Weighted clusters for the spin-1/2 XXZ model on the bilayer honeycomb lattice, J = (0.6, 1), Δ = −0.25

Spins 1/2 sit on the infinite bilayer honeycomb lattice. Its 2D cell has four sites (A1 to A4), and A2(−1,0) is A2 shifted by (−1,0) cells. Each cell's eight bonds form two symmetry classes:
class 1, J₁ = 0.6: A1–A2, A1–A2(−1,0), A1–A2(0,−1), A3–A4, A3–A4(1,0), A3–A4(0,1) (in a layer, making separate nets)
class 2, J₂ = 1: A1–A4, A2–A3 (rungs, making dimers)
H = Σ J (SˣᵢSˣⱼ + SʸᵢSʸⱼ + Δ SᶻᵢSᶻⱼ) counts each bond once, with Δ = −0.25 and ħ = 1. Bound the ground-state energy per site, e.

Bounds are rounded outwards (lower ones down, upper ones up). Gaps and percentages come from the printed numbers.

Let t₁, t₂ be the means of ⟨SˣSˣ + SʸSʸ⟩ over each class and z₁, z₂ those of ⟨SᶻSᶻ⟩ over each class. Then e = 0.9 t₁ + 0.5 t₂ − 0.225 z₁ − 0.125 z₂. One bond splits by its total Sᶻ, with levels −0.2625, 0.3375, −0.0375 in class 1; −0.4375, 0.5625, −0.0625 in class 2. Term by term, e ≥ −(3/2) × 0.2625 − (1/2) × 0.4375 = −0.6125.

Any state bounds e from above. These repeat a unit along the given cell vectors, perhaps with commuting or disjoint gates on top, so that interval arithmetic can evaluate them on the infinite lattice.
optimized unit | repeated by | e ≤
four unentangled spins | (1,0) (0,1) | −0.35 + 10⁻⁶
four spins with 8 commuting gates exp(−iθSᶻSᶻ), one a bond, in local axes | (1,0) (0,1) | −0.3678
one 16-site cluster | (2,0) (0,2) | −0.3681
one 12-site cluster joined by three 4-site gates | (1,1) (1,−2) | −0.3720

For Anderson's cluster bound, spread one cell's total couplings, 3.6 for t₁, 2 for t₂, −0.9 for z₁ and −0.5 for z₂, over the matching terms in a cluster, to make an operator W. Averaged over its symmetry copies, ⟨W⟩ = 4e in the ground state, so e ≥ λ/4 for its lowest eigenvalue λ. The weights can be tuned, and other terms added with weights that cancel over equivalent places, since neither changes that average. These are six of 38 clusters tried with tuned weights, each the best trade-off of bound and simplicity in its size range, except V, picked as a weaker contrast:
I, A1 with its four neighbours: A1, A4, A2, A2(−1,0), A2(0,−1)
II, A1 with its four neighbours and two further sites: A1, A2, A4, A2(−1,0), A2(0,−1), A3(−1,0), A3(0,−1)
III, A1 with its four neighbours and four further sites: A1, A2, A4, A2(−1,0), A2(0,−1), A3(−1,0), A3(0,−1), A1(−1,0), A1(0,−1)
IV, a square with its eight neighbours: A1, A2, A3, A4, A1(1,0), A1(0,1), A2(−1,0), A2(0,−1), A3(−1,0), A3(0,−1), A4(1,0), A4(0,1)
V, a class-1 hexagon with six of its twelve neighbours: A1, A2, A1(1,0), A2(1,−1), A1(1,−1), A2(0,−1), A3, A4, A3(0,−1), A4(1,0), A3(1,−1), A4(1,−1)
VI, A1 with its four neighbours and nine further sites: A1, A4, A2, A2(−1,0), A2(0,−1), A3, A3(−1,0), A3(0,−1), A1(1,0), A1(−1,0), A1(0,1), A1(0,−1), A1(1,−1), A1(−1,1)

The table has certified lower bounds on e, with the number of free weights in brackets. The gap is from a row's best bound to the best trial state's energy, relative to that energy's magnitude, 0.3720.
cluster | sites | bonds by class | equal weights | tuned weights | added pair terms | added four-site terms | gap | seconds
I | 5 | 3+1 | −0.4101 | none free | none free | none free | 10% | <0.1
II | 7 | 5+3 | −0.4042 | −0.3975 (6) | −0.3957 (16) | −0.3957 (120) | 6.4% | 0.6
III | 9 | 7+3 | −0.3994 | −0.3929 (8) | −0.3892 (26) | not run | 4.6% | 0.8
IV | 12 | 10+6 | −0.3962 | −0.3862 (4) | −0.3852 (10) | not run | 3.5% | 3
V | 12 | 12+6 | −0.3928 | none free | none free | none free | 5.6% | 0.7
VI | 14 | 12+4 | −0.3915 | −0.3850 (6) | −0.3829 (20) | not run | 2.9% | 11
On VI, tuned weights close 33% of the gap from −0.3915 and added pair terms 11%.

Number the sites of IV from 1 to 12. Each row's terms share its weight evenly.
for | terms | equal weight | mean in a ground state of that W | tuned weight
t₁ | 1–2, 3–4 | 0.72 | −0.252 | 1.6
t₁ | 1–7, 1–8, 2–5, 2–6, 3–11, 3–12, 4–9, 4–10 | 2.88 | −0.291 | 2
t₂ | 1–4, 2–3 | 2/3 | −0.279 | 2.3
t₂ | 5–11, 6–12, 7–9, 8–10 | 4/3 | −0.351 | −0.3
z₁ | 1–2, 3–4 | −0.18 | −0.032 | −0.8
z₁ | 1–7, 1–8, 2–5, 2–6, 3–11, 3–12, 4–9, 4–10 | −0.72 | −0.056 | −0.1
z₂ | 1–4, 2–3 | −1/6 | −0.039 | −1
z₂ | 5–11, 6–12, 7–9, 8–10 | −1/3 | −0.105 | 0.5
Equal weights let t₂ be −0.351 on 5–11 but −0.279 on the equivalent 1–4. Tuning gives these two terms the weights −0.075 and 1.2, and both means become −0.311 in a mixture of the tuned W's lowest states. For total Sᶻ = 0, 1, 2, 3, 4, W's lowest levels are −1.5449, −1.5280, −1.4766, −1.3850, −1.2350, and no other sector goes below the least of them. With these rounded weights, interval Cholesky factorization proves W ≥ −1.5449, so e ≥ −0.3863. The table's −0.3862 comes from a separate certificate, with the weights tuned to seven decimals.

That optimum still tells apart operators that the lattice makes equivalent. Added terms equalize the set below, the best of up to four tried, using one of the six further free weights.
added terms | mean beforehand | weight
Sᶻ₁Sᶻ₃, Sᶻ₂Sᶻ₄ | −0.019 | −0.64
Sᶻ₁Sᶻ₉, Sᶻ₁Sᶻ₁₀, Sᶻ₂Sᶻ₁₁, Sᶻ₂Sᶻ₁₂, Sᶻ₃Sᶻ₅, Sᶻ₃Sᶻ₆, Sᶻ₄Sᶻ₇, Sᶻ₄Sᶻ₈ | −0.011 | 0.64
The eight earlier weights are now 2.64, 0.96, 2.18, −0.18, −2.09, 1.19, −0.82, 0.32. With this rounding, W ≥ −1.5415, so e ≥ −0.3854, a gain of 0.0009. The table's −0.3852 comes from a separate certificate, with all ten free weights tuned to seven decimals.

The best lower bound is the table's entry for VI with added pair terms, whose certificate isn't printed. So −0.3829 ≤ e ≤ −0.3720, which is 0.0220 to 0.0329 below the unentangled state's −0.35. Quantum Monte Carlo on 896 sites at temperature 1/40 gives an uncertified −0.3737 ± 0.0001, 84% of the way from the lower bound to the upper.
uncertified mean | optimum of cluster VI | best trial state | difference × coefficient in e
t₁ | −0.2696 | −0.2586 | 0.0099
t₂ | −0.3106 | −0.3047 | 0.0030
z₁ | −0.0321 | −0.0261 | −0.0014
z₂ | −0.0634 | −0.0573 | −0.0008
The last column adds up to 0.0107, which differs from cluster VI's gap of 0.0109 owing to rounding.

Retuning cluster IV, without added terms, at other values of Δ gives these bounds, beside its uncertified means:
Δ | e ≥ | t₁ | t₂ | z₁ | z₂
−0.85 | −0.3553 | −0.27 | −0.28 | −0.03 | −0.03
−0.65 | −0.3639 | −0.28 | −0.29 | −0.03 | −0.04
−0.45 | −0.3742 | −0.28 | −0.30 | −0.03 | −0.05
−0.05 | −0.3999 | −0.27 | −0.32 | −0.04 | −0.08
0.15 | −0.4156 | −0.27 | −0.33 | −0.04 | −0.09
0.55 | −0.4548 | −0.25 | −0.34 | −0.06 | −0.12
Used as a trial state at another Δ, the original ground state has energy e + (0.9 z₁ + 0.5 z₂)(Δ + 0.25), which can't be below that row's bound. Since e ≤ −0.3720, Δ = 0.55 gives 0.9 z₁ + 0.5 z₂ ≥ (−0.4548 + 0.3720)/0.8 ≥ −0.104 and Δ = −0.85 gives 0.9 z₁ + 0.5 z₂ ≤ (−0.3553 + 0.3720)/(−0.6) ≤ −0.027.